One electron on the bare nuclei of C₈H₆ (SMILES C#Cc1ccccc1)

The 14 nuclei of C₈H₆ are fixed by this idealized Z-matrix, in bohr and degrees:
C1
C2 C1 2.25
C3 C2 2.7 C1 180
C4 C3 2.65 C2 120
C5 C4 2.65 C3 120 C2 180
C6 C5 2.65 C4 120 C3 0
C7 C6 2.65 C5 120 C4 0
C8 C7 2.65 C6 120 C5 0
H9 C1 2 C2 180
H10 C4 2.05 C3 120 C2 0
H11 C5 2.05 C4 120 C3 180
H12 C6 2.05 C5 120 C4 180
H13 C7 2.05 C6 120 C5 180
H14 C8 2.05 C3 120 C2 0
One nonrelativistic electron in ℝ³ has H = −½Δ − Σ Zᵢ/rᵢ in atomic units. We enclose the deepest levels of this ion, C₈H₆⁵³⁺.

Bounds are rounded outwards (lower ones down, upper ones up). Percentages come from the printed numbers.

Near a nucleus Z, the other 13 attract by Φ + U₁ + U₂ + …, where the multipole Uₗ has the angular mean square (Mₗrˡ)²/(2l+1), so M₁ is the field. Its 1s level should be near e = −Z²/2 − Φ. Distances are shown rounded, but all sums use them unrounded.
C1: Φ = 6/2.25 + 6/4.95 + 2×6/6.68 + 2×6/9.22 + 6/10.25 + 1/2 + 2×1/6.64 + 2×1/10.8 + 1/12.3 ≈ 8.631, so e ≈ −26.631. The fields, 1.2 from C2, 0.25 from H9, 0.24 from C3, 0.13 from C4 and 9 more, combine to M₁ = 1.68; M₂ = 0.759 and M₃ = 0.188.
C2: Φ = 6/2.25 + 6/2.7 + 2×6/4.63 + 2×6/7.06 + 6/8 + 1/4.25 + 2×1/5.06 + 2×1/8.71 + 1/10.05 ≈ 10.889, so e ≈ −28.889. The fields, 1.2 from C1, 0.82 from C3, 0.28 from C4, 0.28 from C8 and 9 more, combine to M₁ = 0.469; M₂ = 0.965 and M₃ = 0.112.
C3: Φ = 6/4.95 + 6/2.7 + 2×6/2.65 + 2×6/4.59 + 6/5.3 + 1/6.95 + 2×1/4.08 + 2×1/6.45 + 1/7.35 ≈ 12.789, so e ≈ −30.789. The fields, 0.85 from C4, 0.85 from C8, 0.82 from C2, 0.28 from C5 and 9 more, combine to M₁ = 0.537; M₂ = 0.611 and M₃ = 0.286.
C4 and C8: Φ = 6/6.68 + 6/4.63 + 2×6/2.65 + 2×6/4.59 + 6/5.3 + 1/8.59 + 1/2.05 + 1/4.08 + 2×1/6.45 + 1/7.35 ≈ 11.763, so e ≈ −29.763. The fields at C4, 0.85 from C3, 0.85 from C5, 0.28 from C6, 0.28 from C8 and 9 more, combine to M₁ = 1.40; M₂ = 0.543 and M₃ = 0.238.
C5 and C7: Φ = 6/9.22 + 6/7.06 + 2×6/4.59 + 2×6/2.65 + 6/5.3 + 1/11.2 + 2×1/4.08 + 1/2.05 + 1/6.45 + 1/7.35 ≈ 11.134, so e ≈ −29.134. The fields at C5, 0.85 from C4, 0.85 from C6, 0.28 from C3, 0.28 from C7 and 9 more, combine to M₁ = 1.52; M₂ = 0.506 and M₃ = 0.242.
C6: Φ = 6/10.25 + 6/8 + 6/5.3 + 2×6/4.59 + 2×6/2.65 + 1/12.25 + 2×1/6.45 + 2×1/4.08 + 1/2.05 ≈ 10.980, so e ≈ −28.980. The fields, 0.85 from C5, 0.85 from C7, 0.28 from C4, 0.28 from C8 and 9 more, combine to M₁ = 1.53; M₂ = 0.500 and M₃ = 0.239.

Cutting space into disjoint balls and their exterior, with Neumann conditions, lowers every level. For a nucleus alone in a ball of radius d, the slopes of hydrogen's regular s and p solutions at Zd give floors, in units of Z²: C (d = 0.9) has its first two levels above −0.504×36 and −0.183×36; H (d = 0.6) has no level under −2.557. In C3's ball the others attract by at most Σ Z/(distance − 0.9) ≈ 6/4.05 + 6/1.8 + 2×6/1.75 + 2×6/3.69 + 6/4.4 + 1/6.05 + 2×1/3.18 + 2×1/5.55 + 1/6.45, which rounds up to 17.6. The exterior's potential is harmonic, so it is lowest on some ball's surface. For each ball, here are that attraction, the floors under its first two levels, and the floor under the potential on its surface.
ball | others | first | second | surface
C1 | 11.7 | −29.9 | −18.3 | −18.4
C2, C6 | 15.0 | −33.2 | −21.6 | −21.7
C3 | 17.6 | −35.8 | −24.2 | −24.3
C4, C8 | 16.0 | −34.2 | −22.6 | −22.7
C5, C7 | 15.1 | −33.3 | −21.7 | −21.8
H10 (the worst H) | 13.7 | −16.3 | – | −15.4
So at most 8 levels lie under ρ = −24.3, set by C3's surface, and the ground energy is at least −35.8, against −1458 for the united atom.

With that count, Temple's lower bound lies about σ²/(−24.3 − e) under the energy of a trial function with variance σ². A plain 1s has σ² ≈ M₁²/Z² + 9M₂²/2Z⁴ + 45M₃²/Z⁶. The factor 1 + Σ Uₗ(1/(lZ²) + r/((l+1)Z)), over l ≤ L, cancels those multipoles and gains about 9M₁²/4Z⁴ + 15M₂²/2Z⁶ + 525M₃²/8Z⁸.
C1: σ² ≈ 1.68²/36 + 0.759²/288 + 0.188²/1037 ≈ 0.080, and with every remainder bounded it is at most 0.082, costing 0.082/2.33 = 0.035. Polarizing gains 0.0049 + 9.3×10⁻⁵ + 1.4×10⁻⁶, and leaves σ² ≤ 0.0033, 0.00038, 0.00031 for L = 1, 2, 3.
C2: σ² ≈ 0.469²/36 + 0.965²/288 + 0.112²/1037 ≈ 0.0094, and with every remainder bounded it is at most 0.0096, costing 0.0096/4.59 = 0.0021. Polarizing gains 0.00038 + 0.00015 + 4.9×10⁻⁷, and leaves σ² ≤ 0.0035, 4.0×10⁻⁵, 3.5×10⁻⁵ for L = 1, 2, 3.
C3: σ² ≈ 0.537²/36 + 0.611²/288 + 0.286²/1037 ≈ 0.0094, and with every remainder bounded it is at most 0.0096, costing 0.0096/6.49 = 0.0015. Polarizing gains 0.00050 + 6.0×10⁻⁵ + 3.2×10⁻⁶, and leaves σ² ≤ 0.0015, 9.8×10⁻⁵, 1.0×10⁻⁵ for L = 1, 2, 3.
C4 and C8: σ² ≈ 1.40²/36 + 0.543²/288 + 0.238²/1037 ≈ 0.056, and with every remainder bounded it is at most 0.057, costing 0.057/5.46 = 0.010. Polarizing gains 0.0034 + 4.7×10⁻⁵ + 2.2×10⁻⁶, and leaves σ² ≤ 0.0014, 0.00019, 0.00011 for L = 1, 2, 3.
C5 and C7: σ² ≈ 1.52²/36 + 0.506²/288 + 0.242²/1037 ≈ 0.065, and with every remainder bounded it is at most 0.066, costing 0.066/4.83 = 0.014. Polarizing gains 0.0040 + 4.1×10⁻⁵ + 2.3×10⁻⁶, and leaves σ² ≤ 0.0013, 0.00022, 0.00015 for L = 1, 2, 3.
C6: σ² ≈ 1.53²/36 + 0.500²/288 + 0.239²/1037 ≈ 0.066, and with every remainder bounded it is at most 0.067, costing 0.067/4.68 = 0.014. Polarizing gains 0.0041 + 4.0×10⁻⁵ + 2.2×10⁻⁶, and leaves σ² ≤ 0.0013, 0.00022, 0.00015 for L = 1, 2, 3.

Lehmann's method treats the 8 functions together: if (H−λ)(H−ρ) is negative on the span of m of them, m levels lie between λ and ρ. Terms between sites are bounded by Cauchy–Schwarz. This and Ritz's upper bounds take 1.4 s of interval arithmetic. The table has each level's enclosure without polarization, its widths before rounding as L grows, and the best enclosure.
level | near | L=0 | widths at L=1, 2, 3 | best | width/Φ
1 | C3 | [−30.7908, −30.7893] | 0.0002, 2×10⁻⁵, 2×10⁻⁶ | [−30.789888, −30.789884] | 3×10⁻⁵%
2 | C4/C8 | [−29.774, −29.763] | 0.0002, 4×10⁻⁵, 2×10⁻⁵ | [−29.76681, −29.76677] | 0.0003%
3 | C4/C8 | [−29.774, −29.763] | 0.0002, 4×10⁻⁵, 2×10⁻⁵ | [−29.76681, −29.76677] | 0.0003%
4 | C5/C7 | [−29.149, −29.134] | 0.0003, 6×10⁻⁵, 4×10⁻⁵ | [−29.13860, −29.13855] | 0.0004%
5 | C5/C7 | [−29.149, −29.134] | 0.0003, 5×10⁻⁵, 4×10⁻⁵ | [−29.13860, −29.13855] | 0.0004%
6 | C6 | [−28.994, −28.979] | 0.0003, 5×10⁻⁵, 4×10⁻⁵ | [−28.98397, −28.98392] | 0.0005%
7 | C2 | [−28.8910, −28.8888] | 0.0008, 1×10⁻⁵, 9×10⁻⁶ | [−28.889423, −28.889413] | 9×10⁻⁵%
8 | C1 | [−26.666, −26.630] | 0.001, 0.0002, 0.0001 | [−26.6360, −26.6358] | 0.002%

C5 and C7, 4.59 apart, have an element of H − e of at most 4×10⁻⁶ between their functions. Levels 4 and 5 aren't resolved, and differ by at most 5.0×10⁻⁵. The C levels spread over at least 4.15, from C3 up to C1. To more digits C1's e is in [−26.6307412, −26.6307411], so level 8 lies between 0.00505 and 0.00526 below it. The balls' −35.8 was 16% too low.